A quantum dot of 22 unit cubes in three layers

Layer 1:
· A B C
D E F ·
G H I ·

Layer 2:
· · J K
L M N ·
O P Q ·

Layer 3:
· · · ·
R S T ·
U V · ·

Layers are stacked along z, with x to the right and y up the page. Bound the lowest eigenvalue λ of the continuum −∇² in the union of A to V, with ψ = 0 on its surface. Then bound the probabilities of some well-occupied cubes.

Bounds, including those on probabilities, are rounded outwards (lower ones down, upper ones up). Gaps and the probabilities' ranges come from the printed bounds.

Enlarging the dot lowers λ, so the enclosing 4×3×3 box gives λ ≥ π²(1/16 + 1/9 + 1/9) ≥ 2.810. The ball of the same volume 22, with a radius just under 1.7383, lies lower too (Faber–Krahn), so λ ≥ π²/1.7383² ≥ 3.266. Along a wall-to-wall chord of length ℓ, the kinetic energy is at least π²/ℓ² per unit probability. Summed over the axis-parallel chords through a point, 1/ℓ² is 1/9 + 1/9 + 1/9 = 1/3 in E, F, H and N; 1/9 + 1/9 + 1/4 = 17/36 in B, D, G, I, L, M, O, P, Q, R and S; 1/9 + 1/4 + 1/4 = 11/18 in J, U and V; 1/9 + 1/9 + 1 = 11/9 in A and T; 1/9 + 1/4 + 1 = 49/36 in C; 1/4 + 1/4 + 1 = 3/2 in K. So λ ≥ π²/3 ≥ 3.289.

A plane section, which costs at least its own lowest level (certified separately), can replace two of the chords. Each cube then pays for its section and for the chord normal to it.

normal | sections and their lower bounds | a cheapest cube | λ ≥
x | BFIJNQT 3.26; AEHMPSV 3.47; DGLORU 3.56; CK 12.33 | B: 3.26 + π²/9 | 4.35
y | DEFLMNRST 2.19; GHIOPQUV 2.72; ABCJK 4.69 | E: 2.19 + π²/9 | 3.28
z | ABCDEFGHI 2.68; JKLMNOPQ 3.47; RSTUV 4.69 | D: 2.68 + π²/9 | 3.77

The inscribed 3×2×2 box DEFGHILMNOPQ gives λ ≤ 11π²/18 ≤ 6.032. A better trial state mixes the normalized ground states of four boxes, each extended by zero: u₁ on DEFGHILMNOPQ (3×2×2, level 6.032), u₂ on DEGHLMOPRSUV (2×2×3, level 6.032), u₃ on DEFLMNRST (3×1×3, level 12.07) and u₄ on ABEFHI (2×3×1, level 13.44). Where they overlap, (∫uᵢuⱼ, ∫∇uᵢ·∇uⱼ) is (0.656, 3.06) for u₁u₂; (0.486, 2.27) for u₁u₃ and u₂u₃; (0.394, 1.84) for u₁u₄; (0.0923, −0.0253) for u₂u₄; (0.207, 0.684) for u₃u₄. These are rounded to the safe side, and ψ = 10u₁ + 10u₂ + u₃ + u₄ has ∫ψ² ≥ 362.78 and ∫|∇ψ|² ≤ 1972.372, so λ ≤ 5.437.

Hersch's method gives each shared face its own number p, and adds p∫ψ² over that face to the energy on one side and −p∫ψ² on the other, which changes nothing in total. Each cube then separates into intervals with these Robin coefficients at their ends (∞ at walls), and λ is at least the lowest cube's level. The table gives each interval's two coefficients and its ground state, with rounded constants and coordinates measured within the cube, and adds up the exact levels, each rounded down.

cube | x ends: ground state | y | z | level ≥
A | (∞, −0.4): sin(1.26x) | (−2.6, ∞): sinh(2.57(1−y)) | (∞, ∞): sin(πz) | 1.59 − 6.61 + 9.86 = 4.84
B | (0.4, 2.5): sin(1.36(1−x) + 0.50) | (−1, ∞): (1−y) | (∞, 0.2): sin(1.69z) | 1.84 + 2.85 = 4.69
C | (−2.5, ∞): sinh(2.46(1−x)) | (∞, ∞): sin(πy) | (∞, −0.6): sin(1.05z) | −6.08 + 9.86 + 1.10 = 4.88
D | (∞, −0.9): sin(0.542x) | (0.2, ∞): sin(1.69(1−y)) | (∞, −0.4): sin(1.26z) | 0.29 + 2.85 + 1.59 = 4.73
E | (0.9, 0.3): cos(1.01x − 0.73) | (0.2, 2.6): sin(1.27(1−y) + 0.45) | (∞, −0.2): sin(1.43z) | 1.02 + 1.61 + 2.05 = 4.68
F | (−0.3, ∞): sin(1.35(1−x)) | (0.1, 1): cos(0.929y − 0.11) | (∞, −0.2): sin(1.43z) | 1.82 + 0.86 + 2.05 = 4.73
G | (∞, −0.6): sin(1.05x) | (∞, −0.2): sin(1.43y) | (∞, −0.4): sin(1.26z) | 1.10 + 2.05 + 1.59 = 4.74
H | (0.6, 0.6): cos(1.04x − 0.52) | (∞, −0.2): sin(1.43y) | (∞, −0.4): sin(1.26z) | 1.08 + 2.05 + 1.59 = 4.72
I | (−0.6, ∞): sin(1.05(1−x)) | (∞, −0.1): sin(1.50y) | (∞, −0.5): sin(1.17z) | 1.10 + 2.26 + 1.35 = 4.71
J | (∞, 2.9): sin(2.44x) | (−1.9, ∞): sinh(1.80(1−y)) | (−0.2, ∞): sin(1.43(1−z)) | 5.96 − 3.24 + 2.05 = 4.77
K | (−2.9, ∞): sinh(2.88(1−x)) | (∞, ∞): sin(πy) | (0.6, ∞): sin(1.88(1−z)) | −8.31 + 9.86 + 3.53 = 5.08
L | (∞, −0.5): sin(1.17x) | (0, ∞): cos(πy/2) | (0.4, 0.7): cos(0.995z − 0.38) | 1.35 + 2.46 + 0.99 = 4.80
M | (0.5, 0.4): cos(0.914x − 0.50) | (0.2, ∞): sin(1.69(1−y)) | (0.2, 1): cos(0.990z − 0.20) | 0.83 + 2.85 + 0.97 = 4.65
N | (−0.4, ∞): sin(1.26(1−x)) | (0.4, 1.9): cos(1.28y − 0.30) | (0.2, 2): sin(1.20(1−z) + 0.54) | 1.59 + 1.63 + 1.43 = 4.65
O | (∞, −0.5): sin(1.17x) | (∞, 0): sin(πy/2) | (0.4, 0.6): cos(0.956z − 0.40) | 1.35 + 2.46 + 0.91 = 4.72
P | (0.5, 1.1): cos(1.16x − 0.41) | (∞, −0.2): sin(1.43y) | (0.4, 1.1): cos(1.12z − 0.34) | 1.35 + 2.05 + 1.25 = 4.65
Q | (−1.1, ∞): sinh(0.553(1−x)) | (∞, −0.4): sin(1.26y) | (0.5, ∞): sin(1.84(1−z)) | −0.31 + 1.59 + 3.37 = 4.65
R | (∞, −0.5): sin(1.17x) | (0, ∞): cos(πy/2) | (−0.7, ∞): sin(0.921(1−z)) | 1.35 + 2.46 + 0.84 = 4.65
S | (0.5, 1.4): cos(1.23x − 0.39) | (0.4, ∞): sin(1.79(1−y)) | (−1, ∞): (1−z) | 1.52 + 3.20 = 4.72
T | (−1.4, ∞): sinh(1.14(1−x)) | (∞, ∞): sin(πy) | (−2, ∞): sinh(1.92(1−z)) | −1.31 + 9.86 − 3.67 = 4.88
U | (∞, −0.6): sin(1.05x) | (∞, 0): sin(πy/2) | (−0.6, ∞): sin(1.05(1−z)) | 1.10 + 2.46 + 1.10 = 4.66
V | (0.6, ∞): sin(1.88(1−x)) | (∞, −0.4): sin(1.26y) | (−1.1, ∞): sinh(0.553(1−z)) | 3.53 + 1.59 − 0.31 = 4.81

Hence λ ≥ 4.65, set by M, N, P, Q and R, which beats the planes' 4.35. Subdividing tightens this. Each row below uses the optimal p on its grid for the lower bound, and Rayleigh–Ritz with piecewise triquadratic functions for the upper one. Graded parts grow as 1:3:5 from both ends.

parts per side | numbers p | functions | lower | upper | gap/upper | time
1 | 38 | 83 | 4.70 | 5.03 | 6.6% | 10 ms
2 equal | 416 | 999 | 4.81 | 4.97 | 3.2% | 70 ms
4 equal | 3776 | 9551 | 4.877 | 4.952 | 1.5% | 0.9 s
4 graded | 3776 | 9551 | 4.895 | 4.947 | 1.1% | 1.0 s
6 graded | 13248 | 34103 | 4.917 | 4.944 | 0.55% | 14 s

Add a potential ±v where the ground state has probability P. As a trial state it gives λ(±v) ≤ λ ± vP, so with λ ≤ 4.944, Hersch's lower bounds on λ(+v) and λ(−v) confine P.

place | v | λ(+v) ≥ | λ(−v) ≥ | proved range of P | best trial state
M | 2 | 5.245 | 4.462 | 15.0% to 24.1% | 19.3%
P | 2 | 5.193 | 4.518 | 12.4% to 21.3% | 16.8%
E | 2 | 5.068 | 4.656 | 6.2% to 14.4% | 10.0%